First stop band for sound in a laminate of four layers

Longitudinal waves cross an infinite laminate of period 1, obeying −(p u′)′ = λ w u with λ = (2πν)². Its layers have thicknesses d = 0.1, 0.6, 0.2 and 0.1, moduli p = 50, 5, 20 and 4, and densities w = 5, 1.5, 8 and 5. Bound the frequencies ν₁ and ν₂ at the edges of the first gap.

Bounds are rounded outwards (lower ones down, upper ones up). Percentages come from the printed numbers, and those after “at least” are rounded down.

The edges are the two lowest antiperiodic eigenvalues λⱼ = 1/xⱼ, and by Hadamard's theorem the period's transfer matrix has (2 + tr T)/4 = Π(1 − λxⱼ). A layer with r = d/p, m = wd and φ² = λrm multiplies (u, pu′) by [[cos φ, r sin φ/φ], [−λm sin φ/φ, cos φ]]. The running product T is a power series with exact rational coefficients, shown here cut short and rounded:

through layer | r | m | T₁₁ | T₁₂ | T₂₁ | T₂₂
1 | 0.002 | 0.5 | 1 − 0.0005λ + 4.1667×10⁻⁸λ² | 0.002 − 3.3333×10⁻⁷λ | −0.5λ + 8.3333×10⁻⁵λ² | 1 − 0.0005λ + 4.1667×10⁻⁸λ²
2 | 0.12 | 0.9 | 1 − 0.1145λ + 0.0016030λ² | 0.122 − 0.0023283λ | −1.4λ + 0.043733λ² | 1 − 0.0563λ + 0.00054574λ²
3 | 0.01 | 1.6 | 1 − 0.1365λ + 0.0030044λ² | 0.132 − 0.003894λ | −3λ + 0.2424λ² | 1 − 0.2595λ + 0.0052527λ²
4 | 0.025 | 0.5 | 1 − 0.21775λ + 0.010080λ² | 0.157 − 0.011259λ | −3.5λ + 0.33044λ² | 1 − 0.33175λ + 0.0089656λ²

The full, unrounded product has
(2 + tr T)/4 ≈ 1 − 0.137375 λ + 0.00476146 λ² − 6.29158×10⁻⁵ λ³ + 4.29270×10⁻⁷ λ⁴ − 1.78509×10⁻⁹ λ⁵ + …

The xⱼ are the Green's operator's eigenvalues, all positive, and Newton's identities give its traces sₙ = Σ xⱼⁿ:
s₁ = Σr Σm/4 = 0.157×3.5/4 = 0.137375
s₂ ≈ 0.137375 s₁ − 0.00476146 × 2 ≈ 0.00934897
s₃ ≈ 0.137375 s₂ − 0.00476146 s₁ + 6.29158×10⁻⁵ × 3 ≈ 0.000818957
s₄ ≈ 0.137375 s₃ − 0.00476146 s₂ + 6.29158×10⁻⁵ s₁ − 4.29270×10⁻⁷ × 4 ≈ 7.49154×10⁻⁵
s₅ ≈ 0.137375 s₄ − 0.00476146 s₃ + 6.29158×10⁻⁵ s₂ − 4.29270×10⁻⁷ s₁ + 1.78509×10⁻⁹ × 5 ≈ 6.93022×10⁻⁶

Since x₁ ≤ s₁, ν₁ ≥ 0.429 (Lyapunov, Krein). The ratio sₙ/sₙ₋₁ bounds x₁ from below, being a weighted mean of the xⱼ. Likewise the roots of (s₃ − xs₂)(s₅ − xs₄) = (s₄ − xs₃)² are Ritz values, and bound x₁ and x₂ from below. From these s₂ to s₅, x² − 0.11579x + 0.0021298 ≈ 0, so x₁ ≥ 0.092852 and x₂ ≥ 0.0229. Each leaves less of s₅ for the other: x₁⁵ + x₂⁵ ≤ s₅, with x₂ ≤ x₁, gives x₁ ≤ 0.092912 and x₂ ≤ 0.0310. The exact traces confirm all four. Without rounding, in terms of ν = 1/(2π√x), and ending at other traces, against a true gap of about 0.4714 (uncertified, from the roots of 2 + tr T):

last trace | ν₁ | ν₂ | share of the gap proved
1 | ≥ 0.429 | ≥ 0.607 | none
2 | [0.511, 0.611] | ≥ 0.608 | none
3 | [0.520, 0.538] | ≥ 0.692 | 32.7%
4 | [0.5218, 0.5244] | [0.785, 1.405] | 55.3%
5 | [0.52213, 0.52231] | [0.904, 1.051] | 81.0%
6 | [0.522171, 0.522182] | [0.964, 1.006] | 93.7%
7 | [0.5221735, 0.5221743] | [0.985, 0.997] | 98.2%
8 | [0.5221736, 0.5221738] | [0.9915, 0.9944] | 99.6%
9 | [0.5221736, 0.5221738] | [0.99306, 0.99380] | 99.9%

Nine traces take 22 ms and forbid 0.5221738 < ν < 0.99306, a band 62% as wide as its central frequency. By their upper bounds, the two edges supply at least 67% and 18% of s₁, and 97% and 2.0% of s₃. The travel time is Σ√(rm) ≈ 0.0316 + 0.329 + 0.126 + 0.112, so Bragg's condition gives ν ≈ 0.835, inside the gap.